The occupation of 2πu in HgH₂ from energy bounds alone

HgH₂ is linear, in the order H–Hg–H along z. It has Hg–H = 1.66 Å. Ĥ is the Coulomb Hamiltonian of 4 electrons (18 more are frozen) in 18 orbitals: 3σg² 2σu² of Hartree–Fock (RHF) in def2-TZVP (whose core potential replaces a further 60 electrons, not counted in the labels), and the span of their 16 most occupied MP2 natural virtuals. Its rounded integrals define a finite-basis problem, not the continuum one. Energies are in mEh, with totals counted from E(RHF) = −153.650 Eh. The lowest Fock levels are 3σg −462, 2σu −396, 2πu 238, 4σg 240, 5σg 413 and 3σu 422. Percentages are uncertified weights of vectors in excitations i → a of the RHF determinant (only the largest are listed).

ψ is the lowest of 1361 ¹Ag states (in D₂h), and A is the occupation of 2πu, the number of electrons in that shell. Operators are projected on these states. Enclose ⟨A⟩ in ψ from the concavity of the lowest energy of Ĥ + λA, using a sharp floor under the second level and these trial states, found anew at each λ in fixed orbitals: Ritz vectors in the Hartree–Fock determinant's Krylov spaces. Bounds are rounded outwards. Widths are taken from the printed bounds; other table entries, intermediate steps and diagnostics use unrounded values.

As exceptions, the worked example's bounds on ⟨A⟩, its δ, each λ* and ratios quoted in the text come from the printed numbers. The Ritz bound U is rounded up, and Temple's L down.

The RHF value is 0. A's spectrum lies between A₋ = 0 and A₊ = 4. With ψ as a trial state, the lowest ¹Ag level of Ĥ + λA obeys E₀(λ) ≤ E₀(0) + λ⟨A⟩. So ⟨A⟩ is enclosed by a Ritz bound U ≥ E₀(0) and Temple's L = E − σ²/(β − E) ≤ E₀(±λ), where E and σ are a trial state's mean energy and spread. β is the second level (at λ = 0, 84% 3σg → 4σg) rounded down, and is proved by an untimed Cholesky factorization after lifting the lowest state. λ is in mEh.

Krylov 6 (6 functions) has U = −47.921. At λ = 200, L = −44.7926 − 19.412²/(367 + 44.7926) ≈ −45.708, so ⟨A⟩ ≥ (−45.708 + 47.921)/200 ≈ 0.011. At λ = −100, L = −50.5149 − 24.271²/(353 + 50.5149) ≈ −51.975, so ⟨A⟩ ≤ (−47.921 + 51.975)/100 ≈ 0.041.
λ | E | σ | β | L | ⟨A⟩
−500 | −139.976 | 308 | −230 | none | –
−200 | −54.564 | 36.7 | 320 | −58.152 | ≤ 0.052
−100 | −50.515 | 24.3 | 353 | −51.975 | ≤ 0.041
−50 | −49.091 | 21.4 | 358 | −50.220 | ≤ 0.046
−20 | −48.363 | 20.4 | 360 | −49.386 | ≤ 0.074
0 | −47.922 | 20.0 | 361 | −48.900 | –
50 | −46.945 | 19.4 | 364 | −47.865 | ≥ 0.001
100 | −46.117 | 19.4 | 365 | −47.029 | ≥ 0.008
200 | −44.793 | 19.4 | 367 | −45.708 | ≥ 0.011
500 | −42.291 | 17.5 | 371 | −43.035 | ≥ 0.009
1000 | −40.134 | 17.3 | 373 | −40.860 | ≥ 0.007

Summed over excited states, the uncertified curvature −E₀″(0) is χ = 2×0.0678²/851 (36% 3σg² → 4σg²) + 2×0.0977²/863 (35% 3σg² → 2πu²) + 2×0.104²/990 (35% 2σu² → 2πu²) + 2×0.0707²/1000 (34% 3σg² → 4σg 5σg) + … ≈ 8.32×10⁻⁵. If the uncertainty δ = U − L(0) = 0.979 and χ stayed constant, ±λ would give a width of 2δ/λ + χλ, which is least, 0.026, at λ* = √(1.958/(8.32×10⁻⁵)) ≈ 150. Of the actual 0.030, rounding aside, about 51% comes from the errors of L, 38% from curvature and the rest from the error of U. Upper bounds E cannot replace L: doing so at λ = ±5 would claim [0.02111, 0.02149], and miss the true 0.02181.

For each trial space, trying round λ in a range set by λ*, the excitation gap and A's spread, and with the width in units of 0.0218, the distance from RHF's 0 to the uncertified true 0.0218:
trial | dimension | ms each | δ | λ* | best λ tried | lower | upper | width
RHF | 1 | <0.1 | 230 | 2400 | 5000, −200 | A₋ | 1.4 | 64
Krylov 2 | 2 | 2 | 56 | 1200 | 2000, −200 | A₋ | 0.37 | 17
Krylov 4 | 4 | 4 | 6.0 | 380 | 1000, −200 | 0.001 | 0.096 | 4.4
Krylov 6 | 6 | 6 | 0.98 | 150 | 200, −100 | 0.011 | 0.041 | 1.4
Krylov 8 | 8 | 8 | 0.23 | 74 | 100, −50 | 0.016 | 0.030 | 0.64
Krylov 12 | 12 | 12 | 0.0093 | 15 | ±20 | 0.0205 | 0.0232 | 0.12
Krylov 16 | 16 | 16 | 0.00032 | 2.8 | ±2 | 0.02156 | 0.02205 | 0.022

From Krylov 6 to Krylov 16, δ shrinks 3100-fold and the width 61-fold. The largest changes of occupation from RHF are 3σg −0.033, 2σu −0.042, 2πu +0.022, 4σg +0.026 and 2πg +0.006 (uncertified).

Varying Hg–H, with new orbitals but λ kept near its best value above, Krylov 16 gives:
Hg–H | RHF value | β − U | δ | λ | lower | upper
1.66 Å | 0 | 409 | 0.00032 | ±2 | 0.02156 | 0.02205
1.90 Å | 0 | 311 | 0.0027 | ±10 | 0.0184 | 0.0198
2.20 Å | 0 | 200 | 0.045 | ±10 | 0.0139 | 0.0239
2.70 Å | 0 | 105 | 1.5 | ±10 | −0.12 | 0.19